Bounding H² instead of H: a compass model on a graph of five sites and seven bonds

Each site has a spin ½ with Pauli matrices X, Y, Z, and a string is a product of these. Enclose the lowest eigenvalue E₀ of
  (a) H = −X₁X₂ − Y₁Y₃ − X₁X₄ − Z₂Z₅ − Z₃Z₄ − X₃X₅ − Y₄Y₅
  (b) H = −2X₁X₂ − 2X₁X₃ − 2Z₁Z₄ − 2Y₂Y₅ − Y₃Y₄ − 2Z₃Z₅ − 2X₄X₅
  (c) H = 2X₁X₂ + 2X₁X₃ + 2Z₁Z₄ + 2Y₂Y₅ + 3Y₃Y₄ + 2Z₃Z₅ + 2X₄X₅

Bounds are rounded outwards (lower ones down, upper ones up). Percentages come from the rounded numbers as printed.

(a) A sum Σ aP of mutually anticommuting strings squares to Σ a², so it is at least −√(Σ a²). Splitting the terms into such groups,
  −Y₁Y₃ − X₁X₄ − Z₃Z₄ ≥ −√(1 + 1 + 1) = −√3
  −X₃X₅ − Z₂Z₅ − Y₄Y₅ ≥ −√(1 + 1 + 1) = −√3
  −X₁X₂ ≥ −1
and E₀ ≥ −1 − 2√3 ≥ −4.4642.

In H², only commuting pairs leave cross terms:
  2(−X₁X₂)(−X₁X₄) = 2X₂X₄
  2(−X₁X₂)(−Z₃Z₄) = 2X₁X₂Z₃Z₄
  2(−X₁X₂)(−X₃X₅) = 2X₁X₂X₃X₅
  2(−X₁X₂)(−Y₄Y₅) = 2X₁X₂Y₄Y₅
  2(−Y₁Y₃)(−Z₂Z₅) = 2Y₁Z₂Y₃Z₅
  2(−Y₁Y₃)(−Y₄Y₅) = 2Y₁Y₃Y₄Y₅
  2(−X₁X₄)(−Z₂Z₅) = 2X₁Z₂X₄Z₅
  2(−X₁X₄)(−X₃X₅) = 2X₁X₃X₄X₅
  2(−Z₂Z₅)(−Z₃Z₄) = 2Z₂Z₃Z₄Z₅
So H² = 7 + 2X₂X₄ + 2X₁X₂Z₃Z₄ + 2X₁X₂X₃X₅ + 2X₁X₂Y₄Y₅ + 2Y₁Z₂Y₃Z₅ + 2Y₁Y₃Y₄Y₅ + 2X₁Z₂X₄Z₅ + 2X₁X₃X₄X₅ + 2Z₂Z₃Z₄Z₅.

Grouping again,
  2X₁X₂Z₃Z₄ + 2X₁X₂X₃X₅ + 2Z₂Z₃Z₄Z₅ + 2X₁X₂Y₄Y₅ + 2Y₁Y₃Y₄Y₅ ≤ √(4 + 4 + 4 + 4 + 4) = 2√5
  2X₁X₃X₄X₅ + 2Y₁Z₂Y₃Z₅ + 2X₁Z₂X₄Z₅ ≤ √(4 + 4 + 4) = 2√3
  2X₂X₄ ≤ 2
Thus H² ≤ 9 + 2√3 + 2√5 and E₀ ≥ −4.1154.

For an upper bound, start from the uniform mixture with X₁X₂ = X₁X₄ = X₃X₅ = 1. With c = cos θ and s = sin θ, U = exp(iθG/2) has U†PU = cP + i·sPG if P anticommutes with G. Apply U in turn for
  G = X₁Z₄Y₅, c₁ = 15/17, s₁ = −8/17
  G = Y₃Z₄X₅, c₂ = 15/17, s₂ = 8/17
  G = X₁Y₂Z₅, c₃ = 12/13, s₃ = 5/13
  G = Z₁X₂Y₃, c₄ = 24/25, s₄ = −7/25
Only products of the fixed strings have nonzero means in the starting state, so ⟨X₁X₂⟩ = c₃c₄ = 288/325, ⟨Y₁Y₃⟩ = −c₃s₄ = 84/325, ⟨X₁X₄⟩ = c₁c₂c₄ = 216/289, ⟨Z₂Z₅⟩ = s₃c₄ = 24/65, ⟨Z₃Z₄⟩ = c₁s₂c₄ = 576/1445, ⟨X₃X₅⟩ = c₁c₂c₃c₄ = 2592/3757, ⟨Y₄Y₅⟩ = −s₁c₃ = 96/221. This gives ⟨H⟩ = −288/325 − 84/325 − 216/289 − 24/65 − 576/1445 − 2592/3757 − 96/221 ≤ −3.7841.

Hence −4.1154 ≤ E₀ ≤ −3.7841, a gap of 8.8% of the trial energy's depth below the spectrum's mean (at 0). Numerically (uncertified) E₀ ≈ −3.9067, so the lower bound has 63% of the slack.

(b) Grouping the terms,
  −2X₁X₃ − 2Z₁Z₄ − Y₃Y₄ ≥ −√(4 + 4 + 1) = −3
  −2X₄X₅ − 2Z₃Z₅ − 2Y₂Y₅ ≥ −√(4 + 4 + 4) = −2√3
  −2X₁X₂ ≥ −2
and E₀ ≥ −5 − 2√3 ≥ −8.4642.

The cross terms are
  2(−2X₁X₂)(−2X₁X₃) = 8X₂X₃
  2(−2X₁X₂)(−Y₃Y₄) = 4X₁X₂Y₃Y₄
  2(−2X₁X₂)(−2Z₃Z₅) = 8X₁X₂Z₃Z₅
  2(−2X₁X₂)(−2X₄X₅) = 8X₁X₂X₄X₅
  2(−2X₁X₃)(−2Y₂Y₅) = 8X₁Y₂X₃Y₅
  2(−2X₁X₃)(−2X₄X₅) = 8X₁X₃X₄X₅
  2(−2Z₁Z₄)(−2Y₂Y₅) = 8Z₁Y₂Z₄Y₅
  2(−2Z₁Z₄)(−2Z₃Z₅) = 8Z₁Z₃Z₄Z₅
  2(−2Y₂Y₅)(−Y₃Y₄) = 4Y₂Y₃Y₄Y₅
So H² = 25 + 8X₂X₃ + 4X₁X₂Y₃Y₄ + 8X₁X₂Z₃Z₅ + 8X₁X₂X₄X₅ + 8X₁Y₂X₃Y₅ + 8X₁X₃X₄X₅ + 8Z₁Y₂Z₄Y₅ + 8Z₁Z₃Z₄Z₅ + 4Y₂Y₃Y₄Y₅.

Grouping again,
  8X₂X₃ + 8X₁X₂Z₃Z₅ + 8Z₁Z₃Z₄Z₅ + 8X₁Y₂X₃Y₅ + 8Z₁Y₂Z₄Y₅ ≤ √(64 + 64 + 64 + 64 + 64) = 8√5
  4X₁X₂Y₃Y₄ + 8X₁X₂X₄X₅ + 4Y₂Y₃Y₄Y₅ ≤ √(16 + 64 + 16) = 4√6
  8X₁X₃X₄X₅ ≤ 8
Thus H² ≤ 33 + 8√5 + 4√6 and E₀ ≥ −7.7902.

For an upper bound, start from the uniform mixture with X₁X₂ = X₁X₃ = X₄X₅ = 1. Apply U in turn for
  G = Y₂X₄Z₅, c₁ = 15/17, s₁ = −8/17
  G = X₁Y₃Z₅, c₂ = 12/13, s₂ = 5/13
  G = Y₁X₃Z₄, c₃ = 24/25, s₃ = 7/25
  G = X₁Z₃Y₄, c₄ = 24/25, s₄ = −7/25
Then ⟨X₁X₂⟩ = c₁c₃ = 72/85, ⟨X₁X₃⟩ = c₂c₃c₄ = 6912/8125, ⟨Z₁Z₄⟩ = c₂s₃ = 84/325, ⟨Y₂Y₅⟩ = −s₁c₂ = 96/221, ⟨Y₃Y₄⟩ = −c₂c₃s₄ = 2016/8125, ⟨Z₃Z₅⟩ = s₂c₃ = 24/65, ⟨X₄X₅⟩ = c₁c₂c₃c₄ = 20736/27625. This gives ⟨H⟩ = −2·(72/85) − 2·(6912/8125) − 2·(84/325) − 2·(96/221) − 2016/8125 − 2·(24/65) − 2·(20736/27625) ≤ −7.2690.

Hence −7.7902 ≤ E₀ ≤ −7.2690, a gap of 7.2% of the trial energy's depth below the spectrum's mean (at 0). Numerically E₀ ≈ −7.5002, so the lower bound has 56% of the slack.

(c) Grouping the terms,
  2X₁X₃ + 2Z₁Z₄ + 3Y₃Y₄ ≥ −√(4 + 4 + 9) = −√17
  2X₄X₅ + 2Z₃Z₅ + 2Y₂Y₅ ≥ −√(4 + 4 + 4) = −2√3
  2X₁X₂ ≥ −2
and E₀ ≥ −2 − 2√3 − √17 ≥ −9.5873.

The cross terms are
  2(2X₁X₂)(2X₁X₃) = 8X₂X₃
  2(2X₁X₂)(3Y₃Y₄) = 12X₁X₂Y₃Y₄
  2(2X₁X₂)(2Z₃Z₅) = 8X₁X₂Z₃Z₅
  2(2X₁X₂)(2X₄X₅) = 8X₁X₂X₄X₅
  2(2X₁X₃)(2Y₂Y₅) = 8X₁Y₂X₃Y₅
  2(2X₁X₃)(2X₄X₅) = 8X₁X₃X₄X₅
  2(2Z₁Z₄)(2Y₂Y₅) = 8Z₁Y₂Z₄Y₅
  2(2Z₁Z₄)(2Z₃Z₅) = 8Z₁Z₃Z₄Z₅
  2(2Y₂Y₅)(3Y₃Y₄) = 12Y₂Y₃Y₄Y₅
So H² = 33 + 8X₂X₃ + 12X₁X₂Y₃Y₄ + 8X₁X₂Z₃Z₅ + 8X₁X₂X₄X₅ + 8X₁Y₂X₃Y₅ + 8X₁X₃X₄X₅ + 8Z₁Y₂Z₄Y₅ + 8Z₁Z₃Z₄Z₅ + 12Y₂Y₃Y₄Y₅.

Grouping again,
  12X₁X₂Y₃Y₄ + 8X₁X₂X₄X₅ + 8X₁X₂Z₃Z₅ + 8Z₁Z₃Z₄Z₅ + 12Y₂Y₃Y₄Y₅ ≤ √(144 + 64 + 64 + 64 + 144) = 4√30
  8X₁X₃X₄X₅ + 8X₁Y₂X₃Y₅ + 8Z₁Y₂Z₄Y₅ ≤ √(64 + 64 + 64) = 8√3
  8X₂X₃ ≤ 8
Thus H² ≤ 41 + 8√3 + 4√30 and E₀ ≥ −8.7616.

For an upper bound, take these blocks side by side (unnormalized, with Z = 1 on ↑):
  3|↑↑↑⟩ − 7|↑↑↓⟩ + 5|↑↓↑⟩ − 3|↑↓↓⟩ − 4|↓↑↑⟩ + 5|↓↑↓⟩ − 7|↓↓↑⟩ + 2|↓↓↓⟩ on sites 1, 3 and 4, with ⟨X₁⟩ = −88/93, ⟨Z₃⟩ = 2/31, ⟨X₄⟩ = ⟨X₁X₃⟩ = −70/93, ⟨Z₁Z₄⟩ = −10/31, ⟨Y₃Y₄⟩ = −53/93
  5|↑↑⟩ + 3|↑↓⟩ + 3|↓↑⟩ + 5|↓↓⟩ on sites 2 and 5, with ⟨X₂⟩ = ⟨X₅⟩ = 15/17, ⟨Z₅⟩ = 0, ⟨Y₂Y₅⟩ = −8/17
A term's mean is the product of its parts' means in the blocks. This gives ⟨H⟩ = 2·(−88/93)·(15/17) + 2·(−70/93) + 2·(−10/31) + 2·(−8/17) + 3·(−53/93) + 2·(−70/93)·(15/17) ≤ −7.7994.

Hence −8.7616 ≤ E₀ ≤ −7.7994, a gap of 12% of the trial energy's depth below the spectrum's mean (at 0). Numerically E₀ ≈ −8.2950, so the upper bound has 52% of the slack.